Four pairs in 8 evenly spaced levels, with two bands

A grain has 8 twofold levels at ε₁, …, ε₈ = 0, 1, …, 7. With b_i† creating a pair in level i and n_i = b_i†b_i = 0 or 1, H = Σ 2ε_i n_i − Σ G_ij b_i†b_j, where G_ij = 0.8 among odd levels, 0.4 among even ones and −0.3 between the two. Bound the lowest energy E of 8 electrons that are all paired (70 states).

Bounds are rounded outwards (lower ones down, upper ones up). Gaps come from the printed numbers.

The best single filling of four levels gives E ≤ 12 − 2.4 = 9.6. Second-order perturbation theory lowers that by 0.8²/4 + 0.8²/8 + 0.8²/8 + 0.3²/1.6 + … (16 terms) ≈ 0.602, to 8.998, which the bounds below show to be over E. ⟨H⟩ is linear in the positive matrix P_ij = ⟨b_i†b_j⟩ of trace 4, and a single pair's energies are ≥ −1.29, 1.51, 3.21, 5.60, …, so E ≥ 4·(−1.29) = −5.16. Yang's cap of 4·5/8 = 5/2 on P's eigenvalues gives E ≥ (5/2)·(−1.29) + (3/2)·1.51 ≥ −0.96.

Projected BCS gives E ≤ 8.737 and diagonalization gives E ≤ 8.698, a gain of 0.902 on the single filling, and gaps are shares of that. Minimizing ⟨H⟩ under more and more conditions that every state obeys (⪰ 0 marks a Gram matrix) gives lower bounds:
(1) P ⪰ 0, ⟨n_i⟩ ≤ 1 and Σ⟨n_i⟩ = 4 (36 moments, 30 ms): E ≥ 1.578, gap 789%. This optimum has |P(1,2)| = 1.00, above √((1 − ⟨n₁⟩)(1 − ⟨n₂⟩)) = √((1 − 1.00)(1 − 1.00)), which (2) forbids.
(2) Holes, ⟨b_i b_j†⟩ ⪰ 0 (36 moments, 30 ms): E ≥ 8.578, gap 13%.
(3) Positive density matrices for all 28 sets of two levels (64 moments, 0.1 s): E ≥ 8.578, no gain to these digits.
(4) ⟨n_i n_j⟩ ⪰ 0 and Σ_j ⟨n_i n_j⟩ = 4⟨n_i⟩ (64 moments, 0.1 s): E ≥ 8.645, gap 5.9%.
(5) The 16 matrices ⟨m b_i†b_j + (1 − m) b_j b_i†⟩ ⪰ 0, with m = n_k or 1 − n_k and i, j ≠ k (64 moments, 0.1 s): E ≥ 8.645, no gain to these digits.
(6) Both halves of (5) separately, with Σ_(k≠i,j) ⟨n_k b_i†b_j⟩ = 3 P_ij for i ≠ j (232 moments, 0.2 s): E ≥ 8.664, gap 3.8%.
At (5), dropping (2) gives 8.606, (3) gives 8.578 and (4) gives 8.617.

Some of the moments at some of these optima (uncertified), beside the trial states':
optimum | (1) | (2) | (4) | (6) | projected BCS | diagonalization
⟨n₁⟩ | 1.00 | 0.96 | 0.97 | 0.97 | 0.97 | 0.97
⟨n₂⟩ | 1.00 | 0.97 | 0.98 | 0.98 | 0.98 | 0.98
⟨n₃⟩ | 1.00 | 0.88 | 0.91 | 0.91 | 0.92 | 0.92
⟨n₄⟩ | 0.39 | 0.82 | 0.87 | 0.88 | 0.89 | 0.88
⟨n₅⟩ | 0.40 | 0.21 | 0.17 | 0.17 | 0.16 | 0.16
⟨n₆⟩ | 0.06 | 0.07 | 0.05 | 0.04 | 0.03 | 0.04
⟨n₇⟩ | 0.12 | 0.07 | 0.05 | 0.05 | 0.04 | 0.04
⟨n₈⟩ | 0.03 | 0.02 | 0.01 | 0.01 | 0.01 | 0.01
P(4,1) | −0.63 | −0.08 | −0.06 | −0.06 | −0.06 | −0.06
P(4,3) | −0.63 | −0.15 | −0.10 | −0.10 | −0.09 | −0.09
P(4,5) | −0.40 | −0.33 | −0.25 | −0.26 | −0.25 | −0.25
P(4,6) | 0.16 | 0.20 | 0.17 | 0.16 | 0.11 | 0.14
P(4,8) | 0.10 | 0.10 | 0.08 | 0.08 | 0.07 | 0.07
P's top eigenvalue | 4.00 | 1.46 | 1.33 | 1.32 | 1.29 | 1.29

So E is 8.664 to 8.698, with the lower bound from step (6), whose own certificate isn't printed. Other sectors are bounded by separate runs of step (6) and of the trial states. With levels 4 and 5 blocked by single electrons (energy 3 + 4) and three pairs in the rest, the total is 10.751 to 10.753. Breaking that pair changes the energy by 2.053 to 2.089, against 1 without interaction. With levels 3 and 5 blocked by single electrons (energy 2 + 4) and three pairs in the rest, the total is 12.180 to 12.182. Breaking that pair changes the energy by 3.482 to 3.518, against 2 without interaction.